Bose–Bose mixture on the triangular tube at filling 1/2 + 1/2

Each site of the infinite triangular tube (three legs, joined by a triangle of rungs at every step) holds any number of bosons a and b, with n = n_a + n_b. A site has 2 leg bonds and 2 rung bonds.
H = −Σ_leg K_ij − 2 Σ_rung K_ij + Σ u_i, with K_ij = a_i†a_j + b_i†b_j + h.c. and u = 30n_a(n_a − 1) + 30n_b(n_b − 1) + 30n_a n_b.
Bound e, the lowest energy per site at mean density ⟨n_a⟩ = 1/2 and ⟨n_b⟩ = 1/2.

Bounds and percentage ranges are rounded outwards (lower ends down, upper ends up). Gaps and other percentages come from the printed numbers.

Anderson's bound writes H as a sum of overlapping cluster Hamiltonians h, each at least its lowest level. A chemical potential handles the density: replacing u by v = u − 2n shifts e by −2. Each h conserves N = Σ n, so small N can be diagonalized (levels at or near the minimum are rounded down, to certified floors). For the tail of large N, h is bounded by a sum of one-site floors, since ±K_ij ≤ n_i + n_j, and minimizing over the composition gives u ≥ (45/2)n² − 30n.
A leg bond has h = −K₁₂ + (1/6)(v₁ + v₂). On |a, b⟩, |ab, 0⟩ (symmetrized) it is [−2/3, −2; −2, 13/3]. For N = 0…2 the lowest levels, with their (N_a, N_b), are 0, −1.333 (1, 0), −1.3683 (1, 1). For whole n the floor is 3.75n² − (19/3)n ≥ 5n − 23/3 on each end, so h ≥ 5N − 46/3, which is at least −0.3334 from N = 3 on.
A rung bond has 2 times the h of a leg bond.
So e ≥ 2 − 1.3683 − 2.7366 ≥ −2.105.

For the star of bonds around a site, let h be 0.76u − 11.24n at the centre, plus the mean of 0.05u − 0.27n − K over its 2 leg neighbours, plus the mean of 0.19u − 2.36n − 2K over its 2 rung neighbours. For N = 0…8 the lowest levels, with their (N_a, N_b), are 0, −11.478 (1, 0), −13.13 (1, 1), −14.255 (2, 1), −14.534 (2, 2), −14.6518 (3, 2), −14.171 (3, 3), −13.496 (4, 3), −12.265 (4, 4), and none is below −10.515 from there to N = 13. For whole n the floor is 17.1n² − 37.04n ≥ 3n − 22.94 on the centre, 0.5625n² − 1.385n ≥ 3n − 8.54 on each of 2 tips and 2.1375n² − 5.03n ≥ 3n − 7.51 on each of 2 tips, so h ≥ 3N − 55.04, which is at least −13.04 from N = 14 on. The stars add up to H with u replaced by u − 13.87n, so e ≥ 13.87 − 14.6518 ≥ −0.782.

Trial states bound e from above. The best Gutzwiller product of one-site states that was found has n = 1. On-site energy 0 and hopping 0 give e ≤ 0.000. Products of clusters of 2 sites, holding 1/6 of the leg bonds and 1/3 of the rung bonds, give −0.196. A pair gas starts from n = 1 everywhere, each boson in the same superposition, with energy 0. Exciting a bond to the normalized first-order correction to its two sites costs Δ = 36, with matrix element τ = 0.6√10 and 1.2√10 on leg and rung bonds. Let ψ be the square root of a distribution that excites disjoint bonds with weight y² each, y = 0.05 and 0.1. As ψ ≥ 0 and no off-diagonal element of H is positive, other hops can be dropped, and a bond that is excited with probability w adds at most w(Δ − 2τ/y). The monomer–dimer recursion gives w ≥ 0.002387 and 0.009617. With 1 and 1 bonds per site that adds at most −0.478, so e ≤ −0.478. Matrix-product states of bond dimension 2, 4, 8 and 12 give −0.280, −0.548, −0.590 and −0.602.

In the table, a cluster's bonds first have equal weights within a class, each with its share of its ends. Then each u, n_a, n_b and bond gets its own weight. The chemical potential is optimized for every entry. Sectors up to the listed N (lower for a row's smaller clusters) are certified one by one, on symmetric states, which hold the lowest level by Perron–Frobenius. A star's rim is the bonds among its tips. Gaps from the reweighted bounds to −0.602 are relative to T = 1.32, the size of the hopping energy in the matrix-product state.
clusters | sites | N ≤ | states in the largest sector | e ≥ (equal) | e ≥ (reweighted) | gap | seconds
bonds | 2, 2 | 18 | 50 | −2.105 | −2.105 | 114% | 0.9
pairs of adjacent bonds of one class | 3, 3 | 6 | 52 | −1.333 | −1.230 | 48% | 0.3
triangles + leg bonds | 3, 2 | 6 | 19 | −1.492 | −1.485 | 67% | 0.1
4-rings | 4 | 8 | 313 | −1.203 | −1.203 | 46% | 0.2
stars | 5 | 14 | 29700 | −0.897 | −0.782 | 14% | 100
stars with their rims | 5 | 14 | 29700 | −0.887 | −0.771 | 13% | 59
sections 2 sites long | 6 | 11 | 9852 | −0.760 | −0.760 | 12% | 4

At the optimum the 6-site cluster has N = 6, and P(n) ≈ 0.027, 0.946, 0.027, <0.001, …, against 0.021, 0.958, 0.021, <0.001, … in the matrix-product state. Thus −0.760 ≤ e ≤ −0.602, and the Gutzwiller bound is too high by 45% to 58% of T.

With the hopping scaled by s, using reweighted 4-rings:
s | e ≥ | Gutzwiller e ≤
1/4 | −0.076 | 0.000
1/2 | −0.304 | 0.000
3/4 | −0.681 | 0.000
5/4 | −1.862 | −0.108
3/2 | −2.643 | −0.532
2 | −4.509 | −1.934
As e is concave in s, the true hopping energy at s = 1 is at least (−4.509 + 0.602)/1 = −3.907 and at most (−0.602 + 0.076)/0.75 < −0.701.